A particle in a convex octagon

The vertices are A(1, 0), B(3, 0), C(5, 1), D(8, 5), E(3, 7), F(1, 7), G(0, 3) and H(0, 2). Bound the lowest eigenvalue λ of the continuum −∇² with hard walls.

Bounds are rounded outwards (lower ones down, upper ones up), and mean energies are rounded up. Gaps and errors come from the printed bounds.

Each side has a linear function d that vanishes on it, and a point's distance from it is d/|∇d|.

side | function | length | value at (3, 4) | length/distance
AB | d₁ = y | 2 | 4 | 1/2
BC | d₂ = 2y + 3 − x | √5 | 8 | 5/8
CD | d₃ = 3y + 17 − 4x | 5 | 17 | 25/17
DE | d₄ = 41 − 2x − 5y | √29 | 15 | 29/15
EF | d₅ = 7 − y | 2 | 3 | 2/3
FG | d₆ = 4x + 3 − y | √17 | 11 | 17/11
GH | d₇ = x | 1 | 3 | 1/3
HA | d₈ = 2x + y − 2 | √5 | 8 | 5/8

The area is S = 38, the perimeter P = 23.9804, and the last column adds up to Q = 7.6994. As 11d₃ + 4d₄ + 13d₆ = 390, the inradius is R ≤ 390/(55 + 4√29 + 13√17) ≤ 2.997. With j = 2.4048255… the first zero of J₀, the classical inequalities for convex regions give:

name | inequality | bound
Hersch | λ ≥ (π/2R)² | 0.2747
Makai | λ ≥ (πP/4S)² | 0.2456
Faber–Krahn | λ ≥ πj²/S | 0.4781
Pólya–Szegő | λ ≤ j²Q/2S | 0.5859
Pólya | λ ≤ (πP/2S)² | 0.9827

Next, |∇ψ|² = (1/5)(∂xψ + 2∂yψ)² + (1/5)(2∂xψ − ∂yψ)². The longest chords in these directions are (13/4)×(1, 2) (between A and (17/4, 13/2)) and (34/11)×(2, −1) (between F and (79/11, 43/11)). On a chord t×v, the squared derivative along v costs at least π²/t², so λ ≥ π²(16/845 + 121/5780) ≥ 0.3934.

Barta's bound is the infimum of −∇²φ/φ for a positive φ. With φ = d₁^0.5 d₂^0.1 d₃^0.9 d₄ d₆^0.9 d₈^0.2 that ratio is

0.25/d₁² + 0.45/d₂² + 2.25/d₃² + 1.53/d₆² + 0.8/d₈² − 0.2/(d₁d₂) − 2.7/(d₁d₃) + 5/(d₁d₄) + 0.9/(d₁d₆) − 0.2/(d₁d₈) − 1.8/(d₂d₃) + 1.6/(d₂d₄) + 1.08/(d₂d₆) + 12.6/(d₃d₄) + 30.78/(d₃d₆) + 1.8/(d₃d₈) + 5.4/(d₄d₆) + 3.6/(d₄d₈) − 2.52/(d₆d₈).

Exact Bernstein coefficients on 19 triangles show it to be at least 0.369. At (3.3, 3.3), where d = (3.3, 6.3, 13.7, 17.9, 3.7, 12.9, 3.3, 7.9), it is 0.3700. This bound is below Faber–Krahn's.

Crouzeix–Raviart elements prove λ₂ ≥ 1.18, so Temple's bound is mean − variance/(1.18 − mean). The trial states are d₁d₂d₃d₄d₅d₆d₇d₈ times a polynomial. The mean energy and variance below belong to the polynomial that is best for Temple, and Rayleigh's upper bound has its own.

degree | terms | mean | variance | Temple | Rayleigh | gap/Rayleigh | time
0 | 1 | 0.7100 | 0.287 | 0.0993 | 0.7100 | 86% | 10 ms
1 | 3 | 0.6374 | 0.2455 | 0.1849 | 0.6144 | 70% | 10 ms
2 | 6 | 0.6162 | 0.22066 | 0.2248 | 0.5660 | 60% | 20 ms
4 | 15 | 0.6513 | 0.18215 | 0.3067 | 0.5362 | 43% | 30 ms
6 | 28 | 0.6574 | 0.15815 | 0.3547 | 0.5257 | 33% | 50 ms
8 | 45 | 0.6538 | 0.14174 | 0.3844 | 0.5216 | 26% | 90 ms

Lehmann–Goerisch with 1246 quintic finite-element functions gives 0.5176138 ≤ λ ≤ 0.5176140. Measured from the latter, Temple's error at degree 8 is about 33 times Rayleigh's. At G, with 166.0°, ψ grows as r^1.08, but these polynomials as r².